Moment hierarchy for a compass-type model on the frustrated bilayer honeycomb lattice, K = (1, 1, 1)

Spins 1/2 with Pauli matrices σ = (X, Y, Z) sit on the infinite frustrated bilayer honeycomb lattice. Its 2D cell has four sites (A1 to A4), and A3(−1,0) is A3 shifted by (−1,0) cells. Each cell's 14 bonds form three symmetry classes:
class 1, K₁ = 1: x-bonds A1–A3, A1–A3(−1,0), A1–A3(0,−1), A2–A4, A2–A4(1,0), A2–A4(0,1) (in a layer, making separate nets)
class 2, K₂ = 1: x-bonds A1–A4, A2–A3 (rungs, making dimers)
class 3, K₃ = 1: y-bonds A1–A2, A1–A2(−1,0), A1–A2(0,−1); z-bonds A3–A4, A3–A4(1,0), A3–A4(0,1) (diagonals between the layers, making separate nets)
H = Σ K σᵞᵢσᵞⱼ counts each bond once. Here γ is the bond's own axis. Bound the ground-state energy per site, e.

Bounds and proved ranges are rounded outwards (lower ends down, upper ends up), and a tiny safety margin can shift even round values. Gaps and percentages come from the printed numbers.

Let k₁, k₂, k₃ be the means of ⟨σᵞσᵞ⟩ over each class. Then e = 1.5 k₁ + 0.5 k₂ + 1.5 k₃. A symmetry that permutes the bonds' axes permutes X, Y and Z with them, by a rotation that includes time reversal if the permutation is odd. A site's half of its bonds splits by axis into anticommuting sums, with norms (2, 1.5) at A1. Their squares add, so e ≥ −√(2² + 1.5²) ≥ −2.5000.

Any state bounds e from above. These repeat a unit along the given cell vectors, perhaps with commuting or disjoint gates on top, so that interval arithmetic can evaluate them on the infinite lattice.
optimized unit | repeated by | e ≤
four unentangled spins | (1,0) (0,1) | −2 + 10⁻⁶
four spins with 14 commuting gates exp(−iθSᶻSᶻ), one a bond, in local axes | (1,0) (0,1) | −2.0923
one 16-site cluster | (2,0) (0,2) | −2.0637
one 12-site cluster joined by three 4-site gates | (1,1) (1,−2) | −2.0945

The matrix ⟨P†Q⟩ over any list of operators is positive semidefinite in every state. A ground state averaged over symmetries keeps its energy, so entries can be equated under translations and 24 point operations, and many vanish or coincide by spin symmetries and time reversal. Optimizing over the remaining entries, or moments, is a semidefinite program, whose dual certificate is verified in interval arithmetic. The list is centred on A1, with 1 included, and reach is the sum of an operator's sites' distances from the centre, in bonds. For example, with A1, A3, A4, A2 as sites 0 to 3, the matrix's real part includes
P \ Q | X₀ | X₁ | X₂ | iZ₀Y₃
X₀ | 1 | k₁ | k₂ | k₃
X₁ | k₁ | 1 | ⟨X₁X₂⟩ | 0
X₂ | k₂ | ⟨X₁X₂⟩ | 1 | 0
iZ₀Y₃ | k₃ | 0 | 0 | 1

rung | operators added (how many) | moments | e ≥ | relative gap to −2.0945 | uncertified k₁, k₂, k₃ | seconds
1 | X, Y, Z to reach 1 (24); H's own bond strings to reach 1 (7) | 9 | −2.5001 | 19% | −0.80, −0.80, −0.60 | <0.1
2 | X, Y, Z to reach 3 (114); H's own bond strings to reach 4 (46) | 98 | −2.5001 | 19% | −0.80, −0.80, −0.60 | <0.1
3 | other Pauli strings on bonds to reach 3 (320) | 456 | −2.1212 | 1.3% | −0.92, −0.92, −0.19 | 0.3
4 | products of spins two steps apart to reach 3 (324) | 1138 | −2.1094 | 0.71% | −0.93, −0.93, −0.17 | 1
5 | three-spin products to reach 2 (567) | 1346 | −2.1005 | 0.29% | −0.94, −0.94, −0.15 | 4
6 | X, Y, Z to reach 6 (384); H's own bond strings to reach 10 (274); other Pauli strings on bonds to reach 6 (824) | 6440 | −2.0992 | 0.22% | −0.94, −0.94, −0.14 | 84
Three-spin products live on connected triples.

Starting from rung 5's −2.1005, each group of operators is either dropped or extended by one shell, and the extensions' gains were used to choose rung 6:
operators | e ≥ if dropped | next reach (how many) | moments | e ≥ if extended
X, Y, Z | −2.1022 | 4 (186) | 2086 | −2.1002
H's own bond strings | −2.1007 | 5 (94) | 1573 | −2.1003
other Pauli strings on bonds | −2.1024 | 4 (368) | 1487 | −2.1005
products of spins two steps apart | −2.1027 | not run | – | –
three-spin products | −2.1094 | not run | – | –
Dropping three-spin products costs most, 0.0089 or 148% of that rung's gap. Adding other Pauli strings on bonds gained 0.3789 at first, but only 0.0019 of that is lost by dropping them now.

Rung 6 raises the −2.5000 found by hand to −2.0992, with a separate certificate that isn't printed. So −2.0992 ≤ e ≤ −2.0945, which is 0.0945 to 0.0992 below the unentangled state's −2. Diagonalizing 16 sites with periods (2,−2) (1,1) gives an uncertified −2.1024, which the lower bound rules out for the infinite lattice. Minimizing and maximizing a mean under rung 5 and e ≤ −2.0945 bounds it too.
symmetry-averaged mean | rung 6, uncertified | best trial state | proved range
k₁ | −0.942 | −0.952 | −0.967 to −0.899
k₂ | −0.943 | −0.952 | −0.968 to −0.899
k₃ | −0.143 | −0.127 | −0.197 to −0.107

At other values of K₃, rung 5 and a state with commuting gates, its repeating unit and angles chosen afresh for each row, give these bounds, beside the rung's uncertified means:
K₃ | e ≥ | e ≤ | relative gap | k₁ | k₂ | k₃
0.25 | −2.0059 | −2.0058 | 0.0050% | −1.00 | −1.00 | −0.03
0.5 | −2.0238 | −2.0233 | 0.025% | −0.99 | −0.99 | −0.06
0.75 | −2.0545 | −2.0522 | 0.11% | −0.97 | −0.97 | −0.10
1.25 | −2.1723 | −2.1429 | 1.4% | −0.84 | −0.84 | −0.26
1.5 | −2.3919 | −2.3656 | 1.1% | −0.22 | −0.23 | −0.87
2 | −3.0926 | −3.0852 | 0.24% | −0.10 | −0.11 | −0.96